6 to 37 fermions held together by a logarithmic potential

N identical fermions move in the three-dimensional continuum at zero total momentum, with H = Σpᵢ²/2m + Σv(rᵢⱼ) over all pairs and v(r) = ln r. Units are ħ = m = 1. They have two spin states. Bound the bottom E of the spectrum when these hold 3 + 3, 8 + 7 or 19 + 18 particles.

Bounds are rounded outwards (lower ones down, upper ones up), with each boson energy in the summary rounded up. Gaps come from the printed numbers.

Pairs. At zero total momentum H is the sum over pairs of ap² + v with a = 2/N (Hall–Post), so an even pair is above that operator's lowest even level, and an odd pair above its lowest odd one. Even pairs outnumber odd ones by at most Σ(column − row) over the Young diagram whose columns are the spin populations.
Stars. H is also half the sum, over each choice of a central particle, of the others moving independently around it in ap² + v with a = 1/(N − 1) (Lévy-Leblond). They must fill its levels by Pauli's rule. Let Fₙ be the sum of the lowest n states; labels such as 1p count the levels within a partial wave. A spin state with n particles then contributes [(N − n)Fₙ + nFₙ₋₁]/2.
Upper bounds come from determinants of oscillator orbitals, the lowest being exp(−r²/2s), filled in the order x, y, z, xx, xy, xz, yy, …. With Q quanta, their internal kinetic energy is (Q + (3/2)(N − 1))/2s, and their potential energy is a sum of Talmi integrals Iₖ, the means of v in the densities r²ᵏ exp(−r²/2s). As v is concave in r², any tangent α + λr² lies above it, and that solvable problem bounds E from the same side (envelope theory).

N = 3 + 3. At a = 1/3 the even and odd levels are at least 0.495 and 1.091. The diagram gives −3, so at least 9 of the 15 pairs are odd, and E ≥ 6 × 0.495 + 9 × 1.091 ≥ 12.78. At a = 1/5 the lowest states are at or above 0.239 (1s) and 0.836 (1p ×3), so E ≥ 3 F₃ + 3 F₂ = 3 × 1.911 + 3 × 1.075 ≥ 8.95. The determinant has Q = 4 and ⟨H⟩ = 5.75/s + 5I₀ + 8I₁ + 2I₂. At s = 0.767, I₀, I₁, … ≈ 0.2322, 0.5655, 0.7655, so ⟨H⟩ ≈ 7.50 + 7.22 and E ≤ 14.72. The tangent at r = 1.88 has α ≈ 0.1313 and λ ≈ 0.1415, so E ≤ 15α + 11.5√(12λ) ≤ 16.96.

N = 8 + 7. At a = 2/15 the even and odd levels are at least 0.0368 and 0.6336. The diagram gives −42, so on average at least 73.5 of the 105 pairs are odd, and E ≥ 31.5 × 0.0368 + 73.5 × 0.6336 ≥ 47.72. At a = 1/14 the lowest states are at or above −0.2752 (1s), 0.3216 (1p ×3), 0.5279 (2s) and 0.6937 (1d ×5), so E ≥ 3.5 F₈ + 8 F₇ + 3.5 F₆ = 3.5 × 3.2986 + 8 × 2.6049 + 3.5 × 1.9112 ≥ 39.07. The determinant has Q = 20 and ⟨H⟩ = 20.5/s + (617/32)I₀ + (965/16)I₁ − (31/4)I₂ + (439/16)I₃ + (183/32)I₄. At s = 0.39, I₀, I₁, … ≈ −0.10599, 0.22735, 0.42735, 0.57020, 0.68132, so ⟨H⟩ ≈ 52.564 + 27.898 and E ≤ 80.47. The tangent at r = 1.51 has α ≈ −0.08789 and λ ≈ 0.2193, so E ≤ 105α + 41√(30λ) ≤ 95.94.

N = 19 + 18. At a = 2/37 the even and odd levels are at least −0.4146 and 0.1822. The diagram gives −306, so at least 486 of the 666 pairs are odd, and E ≥ 180 × (−0.4146) + 486 × 0.1822 ≥ 13.9. At a = 1/36 the lowest states are at or above −0.7475 (1s), −0.1507 (1p ×3), 0.0556 (2s), 0.2215 (1d ×5), 0.3591 (2p ×3) and 0.4923 (1f ×7), so E ≥ 9 F₁₉ + 19 F₁₈ + 9 F₁₇ = 9 × 3.9946 + 19 × 3.5023 + 9 × 3.0100 ≥ 129.5. The determinant has Q = 81 and ⟨H⟩ = 67.5/s + ⟨V⟩. At s = 0.203, ⟨H⟩ ≈ 332.51 + 40.93 and E ≤ 373.5. The tangent at r = 1.23 has α ≈ −0.2930 and λ ≈ 0.3305, so E ≤ 666α + 135√(74λ) ≤ 472.5.

Summary. The first bound puts every pair in the even level. The gap is between the best lower bound and the upper one, relative to the trial state's kinetic energy.
N | no Pauli rule | parity | stars | upper bound | gap
3 + 3 | 7.42 | 12.78 | 8.95 | 14.72 | 26% (parity)
8 + 7 | 3.86 | 47.72 | 39.07 | 80.47 | 62% (parity)
19 + 18 | −276.2 | 13.9 | 129.5 | 373.5 | 73% (stars)
Subtracting the energy of a Gaussian state of as many bosons proves that antisymmetry costs at least 12.78 − 7.78 = 5.00 for N = 6, 47.72 − 6.32 = 41.40 for N = 15 and 129.5 + 260.6 = 390.1 for N = 37.